Handy–Bessis bounds for the well 0.1x⁸ + 6x⁴ + 6x²

A particle on the whole line has H = ½p² + V, with V = 0.1x⁸ + 6x⁴ + 6x² and ħ = m = 1. Bound the lowest level, E₀.

Bounds, including derived ones, are rounded outwards (lower ones down, upper ones up). Widths come from the printed numbers.

The lowest state has no node, so μₜ = ∫xᵗψ dx are the moments of a positive measure. For a test function h, (H − E)h = R with
  R = −0.5h″ + (0.1x⁸ + 6x⁴ + 6x² − E)h.
At E = E₀, ∫Rψ dx = 0. Taking h = xᵗ for even t gives
  0.1μₜ₊₈ + 6μₜ₊₄ + 6μₜ₊₂ − Eμₜ − 0.5t(t − 1)μₜ₋₂ = 0
With μ₀ = 1, in terms of E, μ₂, μ₄ and μ₆,
  μ₈ = 10E − 60μ₂ − 60μ₄
  μ₁₀ = 10 + 10Eμ₂ − 60μ₄ − 60μ₆
  μ₁₂ = −600E + 3660μ₂ + 3600μ₄ + 10Eμ₄ − 60μ₆
  μ₁₄ = −600 − 600E + 3600μ₂ − 600Eμ₂ + 7350μ₄ + 3600μ₆ + 10Eμ₆
  μ₁₆ = −600 + 36000E + 100E² − 219600μ₂ − 1200Eμ₂ − 212400μ₄ − 1200Eμ₄ + 7480μ₆

Their Hankel matrix must be positive. For instance,
  μ₄μ₈ − μ₆² = 10Eμ₄ − 60μ₂μ₄ − 60μ₄² − μ₆² ≥ 0
  μ₆μ₁₀ − μ₈² = −100E² + 1200Eμ₂ + 1200Eμ₄ + 10μ₆ − 3600μ₂² − 7200μ₂μ₄ + 10Eμ₂μ₆ − 3600μ₄² − 60μ₄μ₆ − 60μ₆² ≥ 0
Where that fails, some h has R > 0, which the integral above forbids at E₀. At E = 1.2,
  h = x⁴ − 2x² + 1.5
  h″ = 12x² − 4
  R = 0.1x¹² − 0.2x¹⁰ + 6.15x⁸ − 6x⁶ − 4.2x⁴ + 5.4x² + 0.2
R is positive, with minimum 0.20 at x = 0. As h > 0 too, the local energy E + R/h exceeds E, and E₀ > 1.2 (Barta).
At E = 2.3,
  h = x⁶ − 3x⁴ + 3.9x² − 1.77
  h″ = 30x⁴ − 36x² + 7.8
  R = 0.1x¹⁴ − 0.3x¹² + 6.39x¹⁰ − 12.177x⁸ + 3.1x⁶ + 4.68x⁴ − 1.59x² + 0.171
R is positive, with minimum 0.042 at x ≈ ±0.405. Here h changes sign at x ≈ ±0.927. Kept only where h < 0, so that hR < 0, the test function is a trial state of energy below E, so E₀ < 2.3.
The table has the best bounds found as more moments are used, each with an exactly checked h. Diagonalization guides the search for E. The interval's width is relative to the first excitation energy, E₁ − E₀ ≈ 4.43.

moments up to | largest parity block | E₀ | width | seconds
x⁸ | 3 | ≥ −0.1 | — | 0.02
x¹⁰ | 3 | ≥ −0.1 | — | 0.03
x¹² | 4 | ≥ 1.4 | — | 0.03
x¹⁴ | 4 | [1.4, 2.23] | 0.19 | 0.02
x¹⁶ | 5 | [1.990, 2.23] | 0.054 | 0.02
x²⁰ | 6 | [1.998, 2.016] | 0.0041 | 0.03
x²⁴ | 7 | [2.0066, 2.0096] | 6.8×10⁻⁴ | 0.03
x²⁸ | 8 | [2.00892, 2.009004] | 1.9×10⁻⁵ | 0.06
x³² | 9 | [2.008973, 2.008995] | 5.0×10⁻⁶ | 0.07
x⁴⁰ | 11 | [2.00897905, 2.00897914] | 2.0×10⁻⁸ | 0.09

Any positive factor may multiply both the measure and the test function, which changes the recursion. With moments up to x¹⁶, and factors scaled to the diagonalized state's size:

factor | E₀ | width
exp(−x²) | [1.978, 2.017] | 0.0088
exp(−2x²) | [2.0074, 2.015] | 0.0017
exp(−6x²) | [−30.3, 2.17] | 7.3
exp(−1.4x⁴) | ≤ 3.4 | —
exp(−4x⁴) | ≤ 2.7 | —
exp(−10x⁴) | ≤ 3.0 | —

With the factor exp(−2x²),
  R = −0.5h″ + 4xh′ + (0.1x⁸ + 6x⁴ − 2x² + 2 − E)h
  0.1μₜ₊₈ + 6μₜ₊₄ − 2μₜ₊₂ + [2(2t + 1) − E]μₜ − 0.5t(t − 1)μₜ₋₂ = 0
At E = 2,
  h = x⁶ − 3.7x⁴ − 0.02x² + 10
  h′ = 6x⁵ − 14.8x³ − 0.04x
  h″ = 30x⁴ − 44.4x² − 0.04
  R = 0.1x¹⁴ − 0.37x¹² + 5.998x¹⁰ − 23.2x⁸ + 31.28x⁶ − 14.16x⁴ + 2.04x² + 0.02
R is positive, with minimum 0.020 at x = 0. Also h > 0, so E₀ > 2.
At E = 2.04,
  h = x⁴ + 0.1x² − 3
  h′ = 4x³ + 0.2x
  h″ = 12x² + 0.2
  R = 0.1x¹² + 0.01x¹⁰ + 5.7x⁸ − 1.4x⁶ − 2.24x⁴ + 0.796x² + 0.02
R is positive, with minimum 0.020 at x = 0. Here h changes sign at x ≈ ±1.30, so E₀ < 2.04.

moments up to | E₀ with this factor | width | seconds
x⁸ | ≥ 1.83 | — | 0.01
x¹⁰ | [1.84, 2.40] | 0.13 | 0.02
x¹² | [1.84, 2.031] | 0.043 | 0.02
x¹⁴ | [2.002, 2.031] | 0.0065 | 0.03
x¹⁶ | [2.0074, 2.015] | 0.0017 | 0.02
x²⁰ | [2.00887, 2.00905] | 4.1×10⁻⁵ | 0.04
x²⁴ | [2.008969, 2.0089798] | 2.4×10⁻⁶ | 0.04
x²⁸ | [2.00897905, 2.00897959] | 1.2×10⁻⁷ | 0.05

Together, these bounds put E₀ in [2.00897905, 2.00897914]. E₀ is concave in the coefficient of x⁴ in V, with slope ⟨x⁴⟩. The same method gives E₀ ≥ 1.9717768 at 5 and E₀ ≥ 2.0441647 at 7. The chords to E₀ ≤ 2.00897914 at 6 put ⟨x⁴⟩ in [0.0351, 0.0373], and diagonalization gives 0.0361.

Perturbation theory about the oscillator 8x², whose lowest state is exp(−2x²), multiplies that state by 1 + h₁ + h₂ + …, with
  h₁ = (−4155x² − 46500x⁴ − 448x⁶ − 384x⁸)/122880
Its partial sums, of the terms as rounded, compare with the best bounds on E₀ as follows.

order | energy term | sum | (sum − nearer bound)/(E₁ − E₀)
0 and 1 | 16661/8192 ≈ 2.0338 | 2.0338 | 0.0056
2 | ≈ −0.0407 | 1.9931 | −0.0036
3 | ≈ 0.0316 | 2.0247 | 0.0035
4 | ≈ −0.0373 | 1.9874 | −0.0049
5 | ≈ 0.0600 | 2.0474 | 0.0087
6 | ≈ −0.1257 | 1.9217 | −0.020

Let E* be the lowest level for odd states. With test functions x exp(−2x²) h,
  R = −0.5h″ + (4x − x⁻¹)h′ + (0.1x⁸ + 6x⁴ − 2x² + 6 − E)h
  0.1μₜ₊₈ + 6μₜ₊₄ − 2μₜ₊₂ + [2(2t + 3) − E]μₜ − 0.5t(t + 1)μₜ₋₂ = 0
  μ₈ = −60 + 10E + 20μ₂ − 60μ₄
  μ₁₀ = 30 − 140μ₂ + 10Eμ₂ + 20μ₄ − 60μ₆
  μ₁₂ = 3600 − 600E − 1100μ₂ + 3380μ₄ + 10Eμ₄ + 20μ₆
At E = 6.426,
  h = x⁶ − 3x⁴ − 1.34x² + 9.35
  h′ = 6x⁵ − 12x³ − 2.68x
  h″ = 30x⁴ − 36x² − 2.68
  R = 0.1x¹⁴ − 0.3x¹² + 5.866x¹⁰ − 19.065x⁸ + 21.534x⁶ − 8.942x⁴ + 1.15084x² + 0.0369
R is positive, with minimum 0.012 at x ≈ ±0.598. Also h > 0, so E* > 6.426.
At E = 6.7,
  h = x⁴ + x² − 4.6
  h′ = 4x³ + 2x
  h″ = 12x² + 2
  R = 0.1x¹² + 0.1x¹⁰ + 5.54x⁸ + 4x⁶ − 14.3x⁴ + 6.5x² + 0.22
R is positive, with minimum 0.22 at x = 0. Here h changes sign at x ≈ ±1.30, so E* < 6.7.
Moments up to x²⁸ put E* in [6.4377164, 6.4377190], and E* − E₀ in [4.42873726, 4.42873995].